Ground-space overlaps and the gap of a qubit chain with a matrix-product ground state

On an infinite chain with the states |0⟩, |1⟩, Ω has amplitudes ⋯A(s₁)A(s₂)⋯, where
A(0) = [[1,1], [1,2]]
A(1) = [[1,1], [−2,1]]
In H = Σhᵢ, each h projects 3 adjacent sites on the kernel of their density matrix in Ω. Bound the bulk gap Δ.

All bounds are rounded outwards (lower ones down, upper ones up). Percentages come from the printed bounds.

The entries of A(s₁)A(s₂)A(s₃) give the 3-site states that occur in Ω:
(1,1): 5|000⟩ − 4|001⟩ + |010⟩ − 5|011⟩ + 5|100⟩ − 4|101⟩ + |110⟩ − 5|111⟩
(1,2): 8|000⟩ + 5|001⟩ + 3|010⟩ + |011⟩ + 8|100⟩ + 5|101⟩ + 3|110⟩ + |111⟩
(2,1): 8|000⟩ − 7|001⟩ − 9|011⟩ − |100⟩ − |101⟩ − 5|110⟩ − 2|111⟩
(2,2): 13|000⟩ + 8|001⟩ + 3|010⟩ − |100⟩ − |101⟩ − 6|110⟩ − 5|111⟩
They span 4 of 8 dimensions. Products of length 2 span all 2×2 matrices and 3 sites have exactly 4 zero-energy states. So on any longer stretch those differ only by their end indices, and Ω is the infinite chain's only one.

Lower bounds. Let εₘ be the least nonzero level of m consecutive terms with open ends. Terms more than 2 apart commute, so their products are ≥ 0, and ‖h‖ ≤ 1. Squaring the block and adding its translates, as Knabe did, then gives Δ ≥ (mεₘ − 2²)/(m − 2), which no length below makes positive. A semidefinite program also finds a γ for which H² − γH splits into positive m-term pieces and positive distant products, so Δ ≥ γ.
m | largest matrix | εₘ ≥ | unknowns in the program | γ | seconds
3 | 32 | 0.3340 | 78 | 0.178 | 0.03
4 | 64 | 0.2858 | 406 | 0.2052 | 0.1
5 | 128 | 0.2595 | 1830 | 0.21052 | 2
6 | 256 | 0.2502 | 7750 | 0.21127 | 78
7 | 512 | 0.2453 | – | not run | 0.3
8 | 1024 | 0.2401 | – | not run | 1

The transfer map E(X) = ΣA(s)XA(s)ᵀ is [[2,2,2,2], [−1,3,−1,3], [−1,−1,3,3], [5,0,0,5]] on X₁₁,X₁₂,X₂₁,X₂₂. From (x − 4)(x − 8)(x² − x + 10) = 0 its top eigenvalue is λ = 8, with left eigenvector L = [[3,1], [1,4]] and right R = [[3,2], [2,5]]. The next in modulus is 4, so the correlation length is 1.44.

Inner products of n-site ground states are entries of Eⁿ:
E²: [[10,8,8,26], [11,8,−8,19], [11,−8,8,19], [35,10,10,35]]
E³: [[134,36,36,198], [117,54,−10,117], [117,−10,54,117], [225,90,90,305]]
E⁴: [[1186,340,340,1474], [775,406,150,951], [775,150,406,951], [1795,630,630,2515]]
E⁵: [[9062,3052,3052,11782], [5749,2618,1594,7973], [5749,1594,2618,7973], [14905,4850,4850,19945]]
They fix δ = ‖G_XY G_YZ − G_XYZ‖, where G projects on the zero-energy states of adjacent stretches X, Y, Z. Following Fannes, Nachtergaele and Werner, cover the chain by blocks XY of m terms, s = |X| = |Z| sites apart. Each is at least εₘ(1 − G), and those projectors add up to an operator with gap at least 1 − 2δ. Averaging over the s placements gives Δ ≥ (s/m)εₘ(1 − 2δ):
3+2+3 sites: δ ≤ 0.553, no bound
3+3+3 sites: δ ≤ 0.211, Δ ≥ (3/4)·0.2858·0.578 ≥ 0.123
4+3+4 sites: δ ≤ 0.212, Δ ≥ (4/5)·0.2595·0.576 ≥ 0.119
4+4+4 sites: δ ≤ 0.0804, Δ ≥ (4/6)·0.2502·0.8392 ≥ 0.139
5+4+5 sites: δ ≤ 0.0806, Δ ≥ (5/7)·0.2453·0.8388 ≥ 0.146
5+5+5 sites: δ ≤ 0.0442, Δ ≥ (5/8)·0.2401·0.9116 ≥ 0.136
Nachtergaele's martingale method instead sorts an excitation by the leftmost site Z at which it leaves the ground space. If YZ has n sites and m terms, X is infinite and δ√n < 1, then Δ ≥ εₘ(1 − δ√n)²/m:
∞+4+1 sites: δ ≤ 0.0904, δ√5 ≤ 0.203, Δ ≥ 0.3340·0.797²/3 ≥ 0.0707
∞+5+1 sites: δ ≤ 0.0378, δ√6 ≤ 0.093, Δ ≥ 0.2858·0.907²/4 ≥ 0.0587
∞+6+1 sites: δ ≤ 0.0243, δ√7 ≤ 0.065, Δ ≥ 0.2595·0.935²/5 ≥ 0.0453
∞+7+1 sites: δ ≤ 0.0118, δ√8 ≤ 0.034, Δ ≥ 0.2502·0.966²/6 ≥ 0.0389
∞+8+1 sites: δ ≤ 0.00564, δ√9 ≤ 0.017, Δ ≥ 0.2453·0.983²/7 ≥ 0.0338
∞+9+1 sites: δ ≤ 0.00241, δ√10 ≤ 0.008, Δ ≥ 0.2401·0.992²/8 ≥ 0.0295

One site has density matrix [[9,2], [2,3]]/12. A single mode Σₓe^(ikx)(Oₓ − ⟨O⟩)Ω is orthogonal to Ω, so Δ is at most its energy f/S, where f and S are the Fourier sums over all x of ⟨O₀†HOₓ⟩ and of the connected Cₓ = ⟨O₀†Oₓ⟩. Leaving out each O that repeats a bound:
O | ⟨O⟩ | C₀, C₁, C₂ | f | k | S | Δ ≤
|0⟩⟨0| | 3/4 | 3/16, 5/64, 7/512 | 0.303 + 0.196 cos k + 0.0278 cos 2k | π/3 | 0.279 | 1.39
|0⟩⟨1| | 1/6 | 2/9, 7/288, 61/1152 | 0.3045 − 0.09650 cos k + 0.07141 cos 2k | 0 | 137/264 | 0.539
|1⟩⟨0| | 1/6 | 13/18, 7/288, 61/1152 | 0.892 − 0.420 cos k + 0.111 cos 2k | 0 | 269/264 | 0.573
Optimizing a plane wave of one tensor that replaces the A's on 1, 2, 3, 4, 5, 6 sites (4, 8, 16, 32, 64, 128 parameters, 0.09 s) gives Δ ≤ 0.2133, 0.2124, 0.21159, 0.21152, 0.21151, 0.21151 at k = 0.

So 0.21127 ≤ Δ ≤ 0.21151, a width of 0.11% of the upper bound. Overlapping blocks reach 69% of the upper bound, and the martingale method 33%.